A two-dimensional donor in a disc with a magnetic field and a Robin wall: local-energy bounds

In effective atomic units, H = ½(−i∇ + A)² − 1/r acts in the 2D continuum region r < 1.5, with ∂ψ/∂r = 0.25ψ at r = 1.5. The vector potential A_φ = ½r describes a uniform field B = 1. States go as e^(imφ). Bound E, the second level with m = −1, from both sides. Levels are counted within that sector.

Bounds are rounded outwards (lower ones down, upper ones up). Gaps come from the printed numbers.

Here ½(m/r + A_φ)² = 0.5/r² − 0.5 + 0.125r².

Put r = 1.5x and write the radial function as r f(x). On 0 < x < 1,
  Hf = [−64x f″ − 192f′ − (192 + 144x − 81x³)f]/(288x).
The boundary condition is f′(1) = −(5/8)f(1). Any such f with one simple node and a bounded local energy e = Hf/f is the second eigenfunction of H − e, with eigenvalue 0, so E lies between the extremes of e. The node is put at x = 12/17. For e to stay finite, f needs f′(0) = −f(0) (the cusp) and f″(12/17) = −(17/4)f′(12/17).

The simplest choice is f = 3201552 − 3201552x − 8986401x² + 13351375x³ − 4671974x⁴ = (12 − 17x)(266796 + 111165x − 591383x² + 274822x³). Then e = (132075328 − 108196272x + 18001268x² − 10190001x³ − 15967341x⁴ + 7420194x⁵)/(25612416 + 10671840x − 56772768x² + 26382912x³), which is least at x = 1 and greatest at x = 0, so 3.92 ≤ E ≤ 5.16.

Degree 6 allows:
  f = (12 − 17x)(3348 + 1395x − 5505x² − 1864x³ + 5143x⁴ − 1717x⁵) = 40176 − 40176x − 89775x² + 71217x³ + 93404x⁴ − 108035x⁵ + 29189x⁶,
  f′ = −40176 − 179550x + 213651x² + 373616x³ − 540175x⁴ + 175134x⁵,
  f″ = −179550 + 427302x + 1120848x² − 2160700x³ + 875670x⁴,
  288x·Hf = 47893248x − 45346176x² − 140960352x³ + 210555328x⁴ − 89647839x⁵ + 15721329x⁶ + 3362508x⁷ − 8750835x⁸ + 2364309x⁹,
  e = (3991104 + 1875216x − 9090140x² + 4668579x³ − 856833x⁴ + 96264x⁵ + 416583x⁶ − 139077x⁷)/(964224 + 401760x − 1585440x² − 536832x³ + 1481184x⁴ − 494496x⁵).
Expand both polynomials in x^j(1 − x)^(7 − j):
j | numerator | denominator | ratio
0 | 3991104 | 964224 | 4.139
1 | 29812944 | 7151328 | 4.169
2 | 85974340 | 21073824 | 4.080
3 | 127034759 | 31310208 | 4.057
4 | 104109043 | 25262496 | 4.121
5 | 46577263 | 11148768 | 4.178
6 | 10451252 | 2540160 | 4.114
7 | 961696 | 230400 | 4.174
The denominators are positive, so f has no other zero and e is a weighted mean of the ratios. Rows 3 and 5 prove 4.057 ≤ E ≤ 4.178. Subdivision sharpens that to 4.099 ≤ E ≤ 4.175, with e least near x = 0.43.

The next level in the sector is Δ ≈ 9.59 higher. Polynomials that share a numerical solution's node, near x = 0.7051, are fitted to flatten e about its energy. Checked exactly, they give:
degree | lower | upper | gap/Δ | seconds
6 | 4.107 | 4.135 | 0.0029 | 0.01
8 | 4.12023 | 4.12088 | 6.8e-5 | 0.02
10 | 4.120562 | 4.120580 | 1.9e-6 | 0.02
12 | 4.12057109 | 4.12057137 | 2.9e-8 | 0.03

At E ≈ 4.121 the eigenfunction's series begins 1 − x − 2.22x² + 1.83x³ + 1.75x⁴ − 1.27x⁵, and f/40176 begins 1 − x − 2.23x² + 1.77x³ + 2.32x⁴ − 2.69x⁵. The printed f of degree 6 has ⟨r⟩ ≈ 0.7982, against 0.7997 for the eigenfunction (both uncertified). Its bounds are 0.0079 Δ apart, while its mean energy is only 5.0e-6 Δ below E (from unrounded values). With the node held at 12/17, the fit of degree 12 gives only 4.103 ≤ E ≤ 4.164, a gap of 0.0064 Δ.

Local-energy bounds on the lowest level at five values of m:
m | lower | upper
1 | 0.2197 | 0.2198
0 | −2.1150 | −2.1149
−1 | −0.7803 | −0.7802
−2 | 0.0984 | 0.0985
−3 | 1.4515 | 1.4516
So E lies above the lowest levels of m = 1, 0, −1, −2 and −3.